A bound from hypervirial identities for a quadratic-plus-cubic potential in two dimensions

(a) A particle in two dimensions has H = −∇² + V with V = r³/4 + 2r² (ħ²/2m = 1). E₀ is its lowest energy. Bound E₀ from below using only the relations between the moments of an eigenstate.
(b) E₀ is its lowest energy with angular momentum ℓ = 1. The rest is as in (a).
(c) E₀ is its lowest energy with angular momentum ℓ = 3. The rest is as in (a).

Bounds are rounded outwards (lower ones down, upper ones up). Gaps and percentages come from the rounded numbers as printed.

(a) The ground state has no node, so work among radial states. Here ∇²ψ = ψ″ + ψ′/r, with weight r.

In an eigenstate the commutator of H with rⁿ⁺¹ d/dr averages to zero. Eliminating ψ′² by the equation of motion leaves E⟨rⁿ⟩ = ⟨rⁿV + rⁿ⁺¹V′/(2n + 2)⟩ − (n³/(4(n + 1)))⟨rⁿ⁻²⟩. A combination of these reads E⟨w⟩ = ⟨wU⟩, and if its weight w(r) is positive then E ≥ inf U.

Here
  n = 0: E = ⟨5r³/8 + 4r²⟩
  n = 1: E⟨r⟩ = ⟨7r⁴/16 + 3r³ − 1/(8r)⟩
  n = 2: E⟨r²⟩ = ⟨3r⁵/8 + 8r⁴/3 − 2/3⟩
The weight w = r² − 3r + 3 = (r − 3/2)² + 3/4 gives wU = 3r⁵/8 + 65r⁴/48 − 57r³/8 + 12r² − 2/3 + 3/(8r), and
  r(r² − 3r + 3)(U − 5/8) = 3r⁶/8 + 65r⁵/48 − 57r⁴/8 + 91r³/8 + 15r²/8 − 61r/24 + 3/8 = (r − 1/4)²[(r − 2)²(3r²/8 + 73r/24 + 3/2) + 11r²/6 + 7r/6] + 367r⁴/384 + 107r³/384 ≥ 0
so E₀ ≥ 5/8 = 0.625.

Add
  n = 3: E⟨r³⟩ = ⟨11r⁶/32 + 5r⁵/2 − 27r/16⟩
The weight w = r³ − 11r²/8 − r/8 + 5/8 = (r − 1)²(r + 5/8) + r/8 gives wU = 11r⁶/32 + 127r⁵/64 − 1429r⁴/384 + r³/64 + 5r²/2 − 27r/16 + 11/12 + 1/(64r), and
  r(8r³ − 11r² − r + 5)(U − 6/5) = 11r⁷/4 + 127r⁶/8 − 1429r⁵/48 − 379r⁴/40 + 166r³/5 − 123r²/10 + 4r/3 + 1/8 = (r − 1)²[(r − 1/3)²(11r³/4 + 447r²/20 + 21r + 9/8) + 103r⁴/120 + 2753r³/720] + 29r³/48 + 17r²/15 ≥ 0
so E₀ ≥ 6/5 = 1.2.

Upper bound. The mean energy of any trial state is at least E₀. The state ψ = e^(−a²r²/2) has ⟨rⁿ⁺²⟩/⟨rⁿ⟩ = (n + 2)/(2a²) and ⟨r⟩ = √π/(2a), and kinetic energy a². So ⟨H⟩ = a² + 3√π/(16a³) + 2/a², which has a minimum near a = 1.24, and a = 5/4 gives E₀ ≤ 25/16 + 12√π/125 + 32/25 < 3.0127.

So 1.2000 ≤ E₀ ≤ 3.0127, a gap of 60% of the zero-point energy. Numerically (uncertified) E₀ ≈ 3.01221. On the same scale the lower bounds 0.6250 and 1.2000 miss it by 79% and 60%, and the upper by 0.016%.

(b) Writing ψ = re^(iθ)f(r) makes f a radial function in 4 dimensions, with ∇²f = f″ + 3f′/r and weight r³.

Eliminating f′² by the equation of motion leaves E⟨rⁿ⟩ = ⟨rⁿV + rⁿ⁺¹V′/(2n + 2)⟩ − (n(n − 2)(n + 2)/(4(n + 1)))⟨rⁿ⁻²⟩.

Here
  n = 1: E⟨r⟩ = ⟨7r⁴/16 + 3r³ + 3/(8r)⟩
The weight w = r gives wU = 7r⁴/16 + 3r³ + 3/(8r), and
  r²(U − 2) = 7r⁵/16 + 3r⁴ − 2r² + 3/8 = (r − 3/5)²(7r³/16 + 25r²/8 + 125r/36 + 25/24) + 2r⁴/5 + 433r³/3600 ≥ 0
so E₀ ≥ 2.

Add
  n = 2: E⟨r²⟩ = ⟨3r⁵/8 + 8r⁴/3⟩
  n = 3: E⟨r³⟩ = ⟨11r⁶/32 + 5r⁵/2 − 15r/16⟩
The weight w = r³ − 3r² + 5r/2 = r(r − 3/2)² + r/4 gives wU = 11r⁶/32 + 11r⁵/8 − 221r⁴/32 + 15r³/2 − 15r/16 + 15/(16r), and
  r²(2r² − 6r + 5)(U − 5/2) = 11r⁷/16 + 11r⁶/4 − 221r⁵/16 + 10r⁴ + 15r³ − 115r²/8 + 15/8 = (r − 2/3)²[(r − 3/2)²(11r³/16 + 275r²/48 + 1231r/192 + 15/8) + 461r²/864 + 987r/256] + 3107r³/2592 + 235r²/7776 ≥ 0
so E₀ ≥ 5/2 = 2.5.

Upper bound. The state f = e^(−a²r²/2) has ⟨rⁿ⁺²⟩/⟨rⁿ⟩ = (n + 4)/(2a²) and ⟨r⟩ = 3√π/(4a), and kinetic energy 2a². So ⟨H⟩ = 2a² + 15√π/(32a³) + 4/a², which has a minimum near a = 1.26, and a = 5/4 gives E₀ ≤ 25/8 + 6√π/25 + 64/25 < 6.1104.

So 2.5000 ≤ E₀ ≤ 6.1104, a gap of 59% of the height above the bottom of the well. Numerically (uncertified) E₀ ≈ 6.10935. On the same scale the lower bounds 2.0000 and 2.5000 miss it by 67% and 59%, and the upper by 0.017%.

(c) Writing ψ = r³e^(3iθ)f(r) makes f a radial function in 8 dimensions, with ∇²f = f″ + 7f′/r and weight r⁷.

Eliminating f′² by the equation of motion leaves E⟨rⁿ⟩ = ⟨rⁿV + rⁿ⁺¹V′/(2n + 2)⟩ − (n(n − 6)(n + 6)/(4(n + 1)))⟨rⁿ⁻²⟩.

Here
  n = 1: E⟨r⟩ = ⟨7r⁴/16 + 3r³ + 35/(8r)⟩
The weight w = r gives wU = 7r⁴/16 + 3r³ + 35/(8r), and
  r²(U − 15/2) = 7r⁵/16 + 3r⁴ − 15r²/2 + 35/8 = r(r − 1)²(7r²/16 + 31r/8 + 117/16) + (13/4)(r − 9/8)² + 67/256 ≥ 0
so E₀ ≥ 15/2 = 7.5.

Upper bound. The state f = e^(−a²r²/2) has ⟨rⁿ⁺²⟩/⟨rⁿ⟩ = (n + 8)/(2a²) and ⟨r⟩ = 35√π/(32a), and kinetic energy 4a². So ⟨H⟩ = 4a² + 315√π/(256a³) + 8/a², which has a minimum near a = 1.27, and a = 5/4 gives E₀ ≤ 25/4 + 63√π/100 + 128/25 < 12.487.

So 7.500 ≤ E₀ ≤ 12.487, a gap of 40% of the height above the bottom of the well. Numerically (uncertified) E₀ ≈ 12.4748. On the same scale the lower bound misses it by 40%, and the upper by 0.098%.